Temple's inequality for a quadratic-plus-quartic potential on the line

(a) A particle on the line has H = −d²/dx² + V with V = x⁴ + x²/2 (ħ²/2m = 1). E₀ is its lowest energy. Enclose E₀ from the mean and variance of H in simple states, with a proved bound on the next level.
(b) As in (a), with V = x⁴ + 2x².

Bounds are rounded outwards (lower ones down, upper ones up). Gaps and percentages come from the rounded numbers as printed.

(a) The ground state has no node, so work among even states. By symmetry all formulas are written for x > 0.

Let E₁ be the next level in this sector. The harmonic potential V₀ = 4x² has levels eₙ = 2(4n + 1). Since
  V − V₀ + 25/8 = x⁴ − 7x²/2 + 25/8 = (x² − 7/4)² + 1/16 ≥ 0
min–max gives E₁ ≥ 10 − 25/8 = 55/8.

If E₁ ≥ ρ, then (H − E₀)(H − ρ) ≥ 0, so a state of mean energy η < ρ and variance σ² gives Temple's bounds η − σ²/(ρ − η) ≤ E₀ ≤ η. Take ρ = 55/8.

For ψ = φ = e^(−3x²/4), (H − 3/2)ψ = (x⁴ − 7x²/4)φ. Averaging over the normalized φ², ⟨xⁿ⁺²⟩/⟨xⁿ⟩ = (n + 1)/3, so ⟨x²⟩ = 1/3, ⟨x⁴⟩ = 1/3, ⟨x⁶⟩ = 5/9 and ⟨x⁸⟩ = 35/27. Then
  (ψ, (H − 3/2)ψ) = ⟨x⁴ − 7x²/4⟩ = 1/3 − 7/12 = −1/4
  ‖(H − 3/2)ψ‖² = ⟨x⁸ − 7x⁶/2 + 49x⁴/16⟩ = 35/27 − 35/18 + 49/48 = 161/432
so η = 3/2 − 1/4 = 5/4 and σ² = 161/432 − (1/4)² = 67/216. Thus E₀ ≥ 5/4 − (67/216)/(55/8 − 5/4) = 5807/4860 > 1.194.

So 1.194 ≤ E₀ ≤ 1.250, a gap of 4.5% of the zero-point energy. Numerically (uncertified) E₀ ≈ 1.2333. On the same scale the lower bound misses it by 3.2%, and the upper by 1.4%. By Eckart's inequality this state has a squared overlap of at least (ρ − η)/(ρ − E₀) ≥ (45/8)/(55/8 − 1.194) ≥ 0.9901 with the true one.

(b) The harmonic potential V₀ = 4x² has levels eₙ = 2(4n + 1). Since
  V − V₀ + 1 = x⁴ − 2x² + 1 = (x² − 1)² ≥ 0
min–max gives E₁ ≥ 10 − 1 = 9.

Take ρ = 9.

For ψ = φ = e^(−x²), (H − 2)ψ = (x⁴ − 2x²)φ. Averaging over the normalized φ², ⟨xⁿ⁺²⟩/⟨xⁿ⟩ = (n + 1)/4, so ⟨x²⟩ = 1/4, ⟨x⁴⟩ = 3/16, ⟨x⁶⟩ = 15/64 and ⟨x⁸⟩ = 105/256. Then
  (ψ, (H − 2)ψ) = ⟨x⁴ − 2x²⟩ = 3/16 − 1/2 = −5/16
  ‖(H − 2)ψ‖² = ⟨x⁸ − 4x⁶ + 4x⁴⟩ = 105/256 − 15/16 + 3/4 = 57/256
so η = 2 − 5/16 = 27/16 and σ² = 57/256 − (5/16)² = 1/8. Thus E₀ ≥ 27/16 − (1/8)/(9 − 27/16) = 3127/1872 > 1.6704.

So 1.6704 ≤ E₀ ≤ 1.6875, a gap of 1.0% of the zero-point energy. Numerically (uncertified) E₀ ≈ 1.67783. On the same scale the lower bound misses it by 0.44%, and the upper by 0.58%. By Eckart's inequality this state has a squared overlap of at least (ρ − η)/(ρ − E₀) ≥ (117/16)/(9 − 1.6704) ≥ 0.9976 with the true one.